Which of these steps are valid? Checking proposed lower bounds for the ⁴P energy of Cr¹⁷⁺

In Cr¹⁷⁺, N = 7 electrons move around a fixed nucleus of charge Z = 24. In atomic units their nonrelativistic Hamiltonian is H = Σ h_i + Σ 1/r_ij, with h = −½∇² − Z/r and the second sum over the 21 pairs. We bound E, the lowest energy with total spin S = 3/2, orbital angular momentum L = 1 and even parity, in the continuum and not just in a basis set. H conserves those and the z components of S and L, so we fix them all. States and levels of H always mean those of this sector. Working is shown rounded, but the final bounds have been verified in interval arithmetic from the exact integrals. Bounds on E are rounded outwards, and other bounds may be too. Some working uses unrounded values, so its last digits may not match, and a number printed as zero may only be small.

Shells and pairs
The levels of h are −Z²/2n², which is −288 for the K shell (1s) and −72 for the L shell (2s and 2p). Call everything orthogonal to them external, or X. There h ≥ −Z²/18 = −32.0. The lowest occupation of the shells is K²L⁵, with a one-electron energy of −(13/8)Z² = −936. Its only ⁴P term comes from the configuration 1s² 2s 2p⁴. Call it Φ. Here are the hydrogenic pair states, with the mean number of pairs that Φ has in each.
pair | number | ⟨r₁₂⟩ | ⟨1/r₁₂⟩
1s² ¹S | 1 | 0.09115 | 15.00
1s2s ¹S | 1/2 | 0.2571 | 5.564
1s2s ³S | 3/2 | 0.2609 | 4.510
1s2p ¹P° | 2 | 0.2128 | 6.237
1s2p ³P° | 6 | 0.2242 | 5.417
2s² ¹S | 0 | 0.3527 | 3.609
2s2p ¹P° | 1/2 | 0.2803 | 4.594
2s2p ³P° | 7/2 | 0.3711 | 3.188
2p² ¹S | 1/3 | 0.2847 | 5.203
2p² ³P | 4 | 0.3008 | 3.938
2p² ¹D | 5/3 | 0.2943 | 4.444
The pairs 2s² ¹S and 2p² ¹S have the same symmetry. The element between them is 0.07865 for r₁₂.

The upper bound
Summed over the pairs, the repulsion is 15.00 + (1/2)·5.564 + (3/2)·4.510 + 2·6.237 + 6·5.417 + (1/2)·4.594 + (7/2)·3.188 + (1/3)·5.203 + 4·3.938 + (5/3)·4.444 = 107.9, so the hydrogenic state has the energy −828.1. With Z − q in place of Z in its orbitals, it has −(13/8)(Z² − q²) + 4.495(Z − q). That is least at q = 1.38, and gives E ≤ −831.2. Hydrogenic orbitals with the separate charges 23.6 for 1s, 22.3 for 2s and 21 for 2p, made orthogonal in order of n, give E ≤ −833.4.

A valid lower bound to start from
Bazley's inequality says that 1/r₁₂ ≥ Π(Π r₁₂ Π)⁻¹Π for any projector Π on pair states. For each pair we may choose Π according to where the other electrons are, since that commutes with everything that acts on the pair. Take Π to project on the KK, KL or LL pair states, whichever makes the number of K electrons 2. The resulting Hamiltonian conserves the occupation of the shells. With two K electrons, each pair within the K and L shells keeps a repulsion of 1/⟨r₁₂⟩. The exception is 2s² ¹S with 2p² ¹S, whose 2 × 2 matrix has to be inverted. That gives them 3.021 and 3.744, with −0.8348 between them. All other pairs keep nothing.

Φ keeps a repulsion of 10.97 + (1/2)·3.889 + (3/2)·3.833 + 2·4.698 + 6·4.460 + (1/2)·3.568 + (7/2)·2.695 + (1/3)·3.744 + 4·3.325 + (5/3)·3.397 = 86.2, which gives an energy of −849.8. Each other occupation that occurs in the sector has a floor under its energy.
occupation | one-electron energy ≥ | lowest term | repulsion kept | floor
K²L⁴X | −896.0 | 1s² 2s² 2p² with 1s² 2p⁴ ³P | 62.4 | −833.6
K²L³X² | −856.0 | 1s² 2s² 2p with 1s² 2p³ ²P° | 44.1 | −811.9
Of the remaining occupations that symmetry doesn't rule out, K²L²X³ has the lowest floor, −786.8.
So −849.8 ≤ E ≤ −833.4. Here, as exercises, are some proposals for other steps that a proof might take. We set them knowing the answers, and any of them may be wrong on purpose. An operator inequality has to hold in every state, so one test function can refute it, but only an argument can confirm it.

Proposal 1
Sharpen Bazley's inequality for the KL and LL pairs of Φ, by letting a pair that leaves its shells attract with strength κ = 8.1. Those pairs now lose Δ = 17.6 of their repulsion, and the parts of ψ/r₁₂ that leave their shells have a total squared norm of σ² = 190. The Schur complement cuts the loss to 1/(1/Δ + κ/σ²) = 10.1. Since −833.6 − κ is still high enough, E ≥ −842.3.
Check: The inequality for each pair is right. But a state pays κ once for every pair whose removal leaves the same shells as removing one of those pairs from K²L⁵. The lowest floor after paying is that of K²L⁴X, which has six such pairs, and falls to −833.6 − 6·8.1 = −882.2. So the step is unproved, and that floor is all that it gives.

Proposal 2
For the pair state ψ = 1s2p ¹P°, use 1/r₁₂ ≥ w|ψ⟩⟨ψ| with w = ⟨r₁₂⟩/⟨r₁₂²⟩.
Check: Here w = 0.2128/0.05536 = 3.84. The sharpest test is the function f = r₁₂ψ, for which the left side is ⟨f|1/r₁₂|f⟩ = ⟨r₁₂⟩ = 0.213 and the right side is w⟨r₁₂⟩² = 0.174. So the step is valid, and follows from Bazley's inequality, which keeps 1/0.2128 = 4.70.

Proposal 3
Raise the floor under external d electrons. Count the d orbitals χ with radial part r² exp(−4.4r) along with the K and L shells. Then every d orbital orthogonal to all of these has ⟨h⟩ ≥ −18.
Check: χ has the weight 0.540 in 3d, at −32.0, and 0.456 in 4d, at −18.0. The combination of those two that is orthogonal to χ has ⟨h⟩ = −(0.456·32.0 + 0.540·18.0)/0.996 = −24.4. So the step is false. In the other direction, an orbital orthogonal to χ has a weight of at most 1 − 0.540 in 3d, and the rest is at −18.0 or above. So ⟨h⟩ ≥ −24.5 is valid.

Proposal 4
Use Onsager's inequality, Σ 1/r_ij ≥ Σ (w∗σ)(r_i) − ½∫σ(w∗σ) − Nw(0)/2 for any charge σ, with w(r) = 1/r for r > 0.097, and (2 − r/0.097)/0.097 within.
Check: This w is at most 1/r. The argument also needs the w-energy of the electrons minus σ to be nonnegative, so the Fourier transform of w must be nonnegative. This w is the energy of two charged spheres of radius 0.0485, with the transform (4π/k²)(sin u/u)², where u = 0.0485k. So the step is valid. Its last term costs 7·20.6/2 = 72.2, where the whole repulsion of Φ is 108.

Proposal 5
Keep part of the repulsion in all the other pair states too. With ψ = 1s2p ³P°, V = 1/r₁₂ and Q = 1 − |ψ⟩⟨ψ|, use V ≥ 4.32|ψ⟩⟨ψ| + 0.2QVQ.
Check: Bazley's loss Δ = 5.417 − 1/0.2242 = 0.958 is a Schur complement: it is what the coupling QVψ costs when all of QVQ is there to resist it. With only 0.8 of QVQ left, the cost is Δ/0.8 = 1.20, and it is reached by f = [1 + c(r₁₂ − ⟨r₁₂⟩)]ψ with c = 1/(0.8⟨r₁₂⟩) = 5.57. So ψ can keep up to 4.220, and the step is false.

Proposal 6
Use the screened 2p orbitals of charge 21, with projector p, in place of the hydrogenic ones. For l = 1, bound the one-electron operator by h ≥ −72.00p − 40(1 − p).
Check: In the screened orbital itself ⟨h⟩ = −70.88, so no harm shows there. But h couples it to other orbitals. Its squared overlap with the true 2p is [4·21·24/45²]⁵ = 0.9780. In the true orbital the left side is −72.00, and the right side is −72.00·0.9780 − 40·0.0220 = −71.30. So the step is false. To find a valid coefficient, note that h + 40 has one negative level with l = 1, and that the next level of h is −32.00. So the mean of its inverse in the screened orbital is at most G = −0.9780/32.00 + 0.0220/8.00 = −0.02781. Since that is negative, h + 40 ≥ p/G. Any coefficient of p up to −40 + 1/G = −75.97 is therefore valid.

Proposal 7
The same floors, taken over all terms, show that the ground-state energy of Cr¹⁸⁺ is at least −801.7. One more electron has h ≥ −288, and its repulsion is positive, so E ≥ −1089.7.
Check: For each position of the last electron, the state is antisymmetric in the other six, so their bound applies. So the step is valid. But it forgets the Pauli principle between the last electron and the others, and puts it in the full K shell, which costs (3/8)Z² = 216.

Proposal 8
Carry our bound over to the same term of V¹⁶⁺ by scaling, which gives −849.8·(23/24)² = −780.5.
Check: With lengths in units of 1/Z, H/Z² is a fixed one-electron operator plus 1/Z times the repulsion. So E/Z² can only fall as Z rises, and a lower bound on it carries over to smaller charges only. A trial state for V¹⁶⁺, with the charges 22.6 for 1s, 21.3 for 2s and 20 for 2p, made orthogonal in order of n, has the energy −761.5. So the step is valid, and leaves a window of 18.9.